Cutting planes from counting electrons and coupling spins: 6 electrons in 6 orbitals of the triplet [CH]C#CCl with its C3–Cl bond stretched to 2.95 Å

The triplet C₃HCl (SMILES [CH]C#CCl, with its heavy atoms numbered from the left), with its C3–Cl bond stretched from 1.63 to 2.95 Å. It lies in the xy plane. Bond lengths in Å: C1–C2 1.25; C2–C3 1.28. We keep 6 electrons in 6 localized ROHF/6-31G orbitals of the triplet, and freeze the other 30. Filled in the mean field: 1 = sp(C3), 2 = πz(C1–C2). Half filled: 3 = p(Cl), 4 = pz(C1) − pz(C3). Empty: 5 = p(C3), 6 = πz*(C1–C2–C3).

H = Σ h_pq E_pq + ½ Σ (pq|rs)(E_pq E_rs − δ_qr E_ps), where E_pq = a_p†a_q + b_p†b_q, and a and b annihilate up and down electrons. Our bounds are for this finite model, defined by these rounded integrals, with h_pq = h_qp, (pq|rs) = (qp|rs) = (rs|pq) and all others zero. Repulsion integrals under 2 were replaced by their mean field. All energies are in millihartree.
h11 = −2245, h22 = −1841, h33 = −1380, h44 = −1897, h55 = −1992, h66 = −1534, h13 = −120, h15 = −18, h24 = 227, h26 = 72, h35 = 30, h46 = 195
(11|11) = 624, (11|22) = 249, (11|33) = 238, (11|44) = 420, (11|55) = 523, (11|66) = 331, (22|22) = 442, (22|33) = 124, (22|44) = 337, (22|55) = 308, (22|66) = 437, (33|33) = 529, (33|44) = 167, (33|55) = 193, (33|66) = 144, (44|44) = 419, (44|55) = 427, (44|66) = 380, (55|55) = 570, (55|66) = 381, (66|66) = 477
(12|12) = 6, (13|13) = 23, (14|14) = 54, (15|15) = 80, (16|16) = 28, (24|24) = 84, (25|25) = 5, (26|26) = 99, (34|34) = 2, (35|35) = 4, (45|45) = 19, (46|46) = 99, (56|56) = 10
(11|13) = 71, (11|15) = 4, (11|24) = −102, (11|26) = 3, (11|35) = −8, (11|46) = −139, (22|13) = 25, (22|24) = 36, (22|26) = −34, (22|35) = −6, (22|46) = 61, (33|13) = −49, (33|15) = 9, (33|24) = −27, (33|26) = −3, (33|35) = 15, (33|46) = −34, (44|13) = 49, (44|15) = 2, (44|24) = −48, (44|26) = 9, (44|35) = −7, (44|46) = −61, (55|13) = 64, (55|15) = 4, (55|24) = −93, (55|26) = −23, (55|35) = −9, (55|46) = −106, (66|13) = 37, (66|24) = −10, (66|26) = −61, (66|35) = −7, (66|46) = 19
(12|14) = −17, (12|16) = 11, (12|34) = −3, (12|36) = 2, (13|15) = −4, (13|24) = −14, (13|35) = −4, (13|46) = −20, (14|16) = −38, (14|23) = −3, (14|34) = 10, (14|36) = −7, (15|24) = −2, (15|35) = 15, (16|23) = 2, (16|34) = −7, (16|36) = 6, (24|26) = 43, (24|46) = 77, (25|45) = −6, (25|56) = 2, (26|46) = 4, (45|56) = −11

How far can a lower bound on the energy E of the lowest triplet be raised by linear inequalities that can be derived by hand, with no new matrix conditions? The variational 2-RDM (two-electron reduced density matrix) lower bound, or bootstrap, is a semidefinite program. Its unknowns are the one- and two-body moments (expectation values), and it minimizes ⟨H⟩ under conditions that the true state meets. The moments that it finds, the minimizer, need not be those of any state. They can be taken real, and averaged over spin rotations and the changes of orbitals' signs that leave H unchanged. For an open shell, averaging over rotations makes the program smaller but the bound weaker. We start with the sum rules ⟨N⟩ = 6, ⟨E_pq N⟩ = 6⟨E_pq⟩ and ⟨S²⟩ = 2, and with ⟨O†O⟩ ≥ 0 for every O that removes two electrons (the P condition), adds two (Q) or moves one (G). At each step we try several further conditions, and keep the cheapest that gains at least two thirds as much as the best.

For orbital 1, say, α1 = a1†a1, β1 = b1†b1, α1′ = 1 − α1, n1 = E11, m1 = 2 − n1, q1 = n1 − 1, S1 is its spin, and z1, s1 and d1 project on zero, single and double occupation. A configuration lists the number of electrons in each orbital. The upper bound comes from a truncated configuration-interaction (CI) trial state, here CISD (up to two electrons moved from 221100), at −7200.525. Its main configurations, with their weights rounded down, are 221100 92.6%, 211101 3.1%, 021120 1.2%, 201102 1.1%, 211200 0.96%, 201201 0.24%. We build several such states with the help of full CI, which is affordable here, and pick one with a small error. Full CI also guides the search, by showing how much is left to gain. Numbers are computed in floating point unless they are called proved. Proved bounds are rounded outwards. Unproved energies and gains can be off by 1 in their last digit, as we round them so that they add up. Working uses the printed numbers, an expectation value given without working uses the unrounded moments, and a 0 may be a small number rounded.

Step 1. P, Q and G give −7214.772, which leaves a gap of 14.247. We show a few of the moments, rounded, in units of 10⁻³. We mostly pick ones that differ a lot from the trial state's, or that a test below depends on.
moment | meaning | trial state | minimizer
d6 | πz*(C1–C2–C3) doubly occupied | 12 | 30
m1 | holes in sp(C3) | 31 | 72
n5 | electrons in p(C3) | 27 | 70
m2n6 | holes in πz(C1–C2) times electrons in πz*(C1–C2–C3) | 83 | 120
q4n6 | excess electrons in orbital 4 times electrons in πz*(C1–C2–C3) | 3 | −12
S4·S5 | spin correlation of orbital 4 and p(C3) | 0 | 15
E51² | a pair from sp(C3) to p(C3) | −212 | −310
Against the trial state, the minimizer changes the terms of H that move no electrons by +20.75. Among the others, it saves most on moving a pair from sp(C3) to p(C3) (−7.80), then a pair from πz(C1–C2) to πz*(C1–C2–C3) (−5.05), then an electron from orbital 4 to πz*(C1–C2–C3) (−4.02).

To find the numbered tests, we scan thousands of simple inequalities at the minimizer, and pick a few that it breaks, favouring short ones with a large estimated gain. For contrast, we sometimes add one that it meets.

(1) X = α4 + α6 − α2′ takes integer values, so X(X − 1) ≥ 0.
⟨½X(X − 1)⟩ = ⟨α2′ − α2′α4 − α2′α6 + α4α6⟩ = 39 − 30 − 29 + 5 = −15, which is impossible. The trial state gives 1.

(2) The spin of orbital 4 can couple to πz*(C1–C2–C3) only while that holds one electron, and S4·S6 is −¾ in a singlet and ¼ in a triplet. So S4·S6 ≥ −¾ s6.
⟨¾ s6 + S4·S6⟩ = ¾(9) + (−26) = −19.25, which is impossible. The trial state gives 10.3. Mixing in 19.25/29.55 ≈ 65% of the trial state would repair it, so alone it can close at most that much of the gap.

(3) While p(C3) holds one electron, the other orbitals have spin ½ or 3/2, to make 1 in all. Then S5·S = ½(S² + S5² − (S − S5)²) is 1 or −½. So S5·S ≤ s5.
⟨S5·S⟩ = ⟨¾ s5 + S1·S5 + S2·S5 + S3·S5 + S4·S5 + S5·S6⟩ = ¾(15) + 3 + 2 + (−1) + 15 + 4 ≈ 34
⟨s5 − S5·S⟩ = 15 − 34 = −19, which is impossible. The trial state gives 0.4.

A condition's cost is its number of Lagrange multipliers: one for an equation or inequality, and r(r + 1)/2 for each spin block with r rows, which makes 2034 for P, Q and G. Its gain is the rise in the bound when we add it and solve again.
condition | cost | gain
(1) alone | 1 | 2.158
(2) alone | 1 | 1.005
(3) alone | 1 | 0.494
(3) for every choice of orbitals | 6 | 0.739
(1) for every choice of orbitals | 20 | 2.173
(2) for every choice of orbitals | 30 | 1.119
We keep (1) alone, and the gap falls to 12.089.

Step 2. The unit is now 10⁻⁴.
moment | meaning | trial state | minimizer
m1 | holes in sp(C3) | 308 | 707
z1 | sp(C3) empty | 140 | 316
q3n5 | excess electrons in p(Cl) times electrons in p(C3) | −14 | 241
S4·S5 | spin correlation of orbital 4 and p(C3) | 2 | 124
E51² | a pair from sp(C3) to p(C3) | −2124 | −2936

(4) W = S1·S3 − 3 S1·S4 vanishes unless sp(C3) has an unpaired electron. If only orbital 3 has one too, W ≥ −¾, and if only 4 has, W ≥ −¾. If both have, W is −½ in the quartet and ½ ± ½√13 in the doublets. So, rounding down, W ≥ −(11/8) s1.
⟨(11/8) s1 + S1·S3 − 3 S1·S4⟩ = (11/8)(75) + (−132) − 3(87) ≈ −290, which is impossible. The trial state gives 21.6.

(5) The spin of orbital 4 can couple to p(C3) only while that holds one electron. So S4·S5 ≤ ¼ s5.
⟨¼ s5 − S4·S5⟩ = ¼(130) − 124 = −91.5, which is impossible. The trial state gives 0.8.

(6) Let F be the part of H on πz(C1–C2), orbital 4 and πz*(C1–C2–C3), with the mean field of electrons outside (2 in orbital 1, 1 in orbital 3), which makes h22 = −1225, h44 = −945, h66 = −756, h24 = 13, h26 = 64 and h46 = −79.
Diagonalizing it for each number of electrons and spin that can occur there, and rounding down to eighths, shows that F is at least: (0, 0) 0, (1, ½) −1235.625, (2, 0) −2052, (2, 1) −1930, (3, ½) −2394.875, (3, 3/2) −2054, (4, 0) −2334.75, (4, 1) −2064.625, (5, ½) −1636, (6, 0) −462.
With X = n2 + n4 + n6 − 3 and T = S2 + S4 + S6, it follows that F ≥ L = −2412.875 − 141 X + 219 X² + 24 T². This is a subsystem constraint.
As plain numbers, the minimizer has ⟨F⟩ = −2389.19, ⟨X⟩ = −0.0006, ⟨X²⟩ = 0.0241 and ⟨T²⟩ = 0.7319, so ⟨F − L⟩ = −2389.19 + 2412.875 + 141(−0.0006) − 219(0.0241) − 24(0.7319) ≈ 0.76, so it holds. The trial state gives 1.5.

(7) An orbital that is empty or doubly occupied acts as a spin ½ (Anderson's pseudospin), which adding a pair flips. W = ¼[(n3 − 1)(n5 − 1) + (E35² + E53²)] is a product of the pseudospins of p(Cl) and p(C3). It is ¼ or −¾ if neither is singly occupied, and otherwise 0. So W ≤ ¼(1 − s3).
⟨¼(1 − s3) − W⟩ = ⟨¼ + ¼ q3 − ¼ s3 − ¼ q3n5 − ½ E53²⟩ = 2500 + ¼(72) − ¼(9883) − ¼(241) − ½(59) = −42.5, which is impossible. The trial state gives 5.3.

condition | cost | gain
(4) alone | 1 | 0.279
(5) alone | 1 | 0.135
(7) alone | 1 | 0.091
(2) alone | 1 | 0.040
(5) for every choice of orbitals | 30 | 0.525
(7) for every choice of orbitals | 30 | 0.122
(2) for every choice of orbitals | 30 | 0.098
(4) for every choice of orbitals | 120 | 0.540
The last addition has cut the gain of (2) from 1.005 to 0.040. We keep (5) for every choice of orbitals, and the gap falls to 11.564.

Step 3.
moment | meaning | trial state | minimizer
d6 | πz*(C1–C2–C3) doubly occupied | 121 | 236
m1m2 | holes in sp(C3) times holes in πz(C1–C2) | 3 | 607
m1q3 | holes in sp(C3) times excess electrons in p(Cl) | 3 | 279
E41² | a pair from sp(C3) to orbital 4 | −18 | −55
E62² | a pair from πz(C1–C2) to πz*(C1–C2–C3) | −2071 | −2687

(8) X = α3 + β3 − α1′ takes integer values, so X(X − 1) ≥ 0.
⟨½X(X − 1)⟩ = ⟨α1′ − α1′α3 − α1′β3 + α3β3⟩ = 325 − 256 − 208 + 98 = −41, which is impossible. The trial state gives 8.9. So alone it can close at most 41/49.9 ≈ 82% of the gap.

(9) W = 3 S4·S6 − 5 S2·S6 vanishes unless πz*(C1–C2–C3) has an unpaired electron. If only orbital 4 has one too, W ≥ −9/4, and if only 2 has, W ≥ −5/4. If both have, W is −½ in the quartet and −3 or 4 in the doublets. So W ≥ −3 s6.
⟨3 s6 + 3 S4·S6 − 5 S2·S6⟩ = 3(248) + 3(−207) − 5(62) = −187, which is impossible. The trial state gives 191. So alone it can close at most 187/378 ≈ 49% of the gap.

(10) W = ¼[(n1 − 1)(n4 − 1) − (E14² + E41²)] is a product of the pseudospins of sp(C3) and orbital 4. It is ¼ or −¾ if neither is singly occupied, and otherwise 0. So W ≤ ¼(1 − s4).
⟨¼(1 − s4) − W⟩ = ⟨¼ − ¼ q4 − ¼ s4 + ¼ m1q4 + ½ E41²⟩ = 2500 − ¼(112) − ¼(9853) + ¼(−13) + ½(−55) = −22, which is impossible. The trial state gives 3.2.

A triangle inequality says that the probabilities of an occupation pattern on three spin orbitals and of its opposite have a nonnegative sum.
condition | cost | gain
(8) alone | 1 | 0.225
(9) alone | 1 | 0.176
(10) alone | 1 | 0.038
(4) alone | 1 | 0.001
(8) for every choice of orbitals | 30 | 0.239
(10) for every choice of orbitals | 30 | 0.038
(9) for every choice of orbitals | 120 | 0.192
(4) for every choice of orbitals | 120 | 0.089
all triangle inequalities | 440 | 0.285
We keep (8) alone, and the gap falls to 11.339.

Step 4.
moment | meaning | trial state | minimizer
m1 | holes in sp(C3) | 308 | 639
m1m2 | holes in sp(C3) times holes in πz(C1–C2) | 3 | 565
m1n5 | holes in sp(C3) times electrons in p(C3) | 511 | 965
m1n6 | holes in sp(C3) times electrons in πz*(C1–C2–C3) | 53 | 536
E62² | a pair from πz(C1–C2) to πz*(C1–C2–C3) | −2071 | −2665
Against the trial state, the minimizer changes the terms of H that move no electrons by +16.00. Among the others, it saves most on moving a pair from πz(C1–C2) to πz*(C1–C2–C3) (−5.89), then a pair from sp(C3) to p(C3) (−4.52), then an electron from orbital 4 to πz*(C1–C2–C3) (−4.01).

(11) X = β4 + α5 + β6 − α1′ − β2′ takes integer values, so X(X − 1) ≥ 0.
⟨½X(X − 1)⟩ = ⟨α1′ + β2′ + α1′β2′ − α1′β4 − α1′α5 − α1′β6 − β2′β4 − β2′α5 − β2′β6 + β4α5 + β4β6 + α5β6⟩ = 320 + 417 + 138 − 170 − 232 − 143 − 254 − 120 − 267 + 114 + 103 + 68 = −26, which is impossible. The trial state gives 5.4. So alone it can close at most 26/31.4 ≈ 83% of the gap.

condition | cost | gain
(11) alone | 1 | 0.055
(9) for every choice of orbitals | 120 | 0.202
all triangle inequalities | 440 | 0.060
We keep (9) for every choice of orbitals, and the gap falls to 11.137.

In one more step we solve with 4 conditions, but the one that we would keep narrows the gap by under 1%. We stop without it.

Erdahl's T1 condition is ⟨O†O + OO†⟩ ≥ 0 for any sum O of products of three annihilators. The three-body terms cancel. T2 is like T1, but for products of a creator followed by two annihilators. T2′ extends T2 by letting each of its two squares add its own single annihilators, on any of the same orbitals, to O.
These four additions cost 152, and close 22% of the gap. Leaving out each addition in turn would lose 0.900, 0.090, 0.235 and 0.202. For comparison, P, Q and G would leave 4.779 with all of T1 at a cost of 2695, or 1.507 with all of T2′ at a cost of 30201. On top of all of T2′, our inequalities would add next to nothing.

For the member of the multiplet with Sz = S, which S₊ annihilates, instead of the average over rotations, P, Q and G alone would cost 5772 and leave an energy gap of 4.139.

For the conditions that we kept, the Lagrange multipliers write H as a constant plus terms with nonnegative expectation values (a sum-of-squares certificate, too long to print). Rounding them and the trial state, checking in exact arithmetic and rounding the result outwards proves −7211.662 ≤ E ≤ −7200.524.
Evaluating the certificate in the trial state shows where the remaining gap is, rounded so as to add up: 1.168 in P, 2.397 in Q, 6.727 in G, 0.311 in (1), 0.065 in (5) for every choice of orbitals, 0.083 in (8) and 0.386 in (9) for every choice of orbitals. Full CI gives −7201.724, so 1.199 of the gap is the trial state's own error.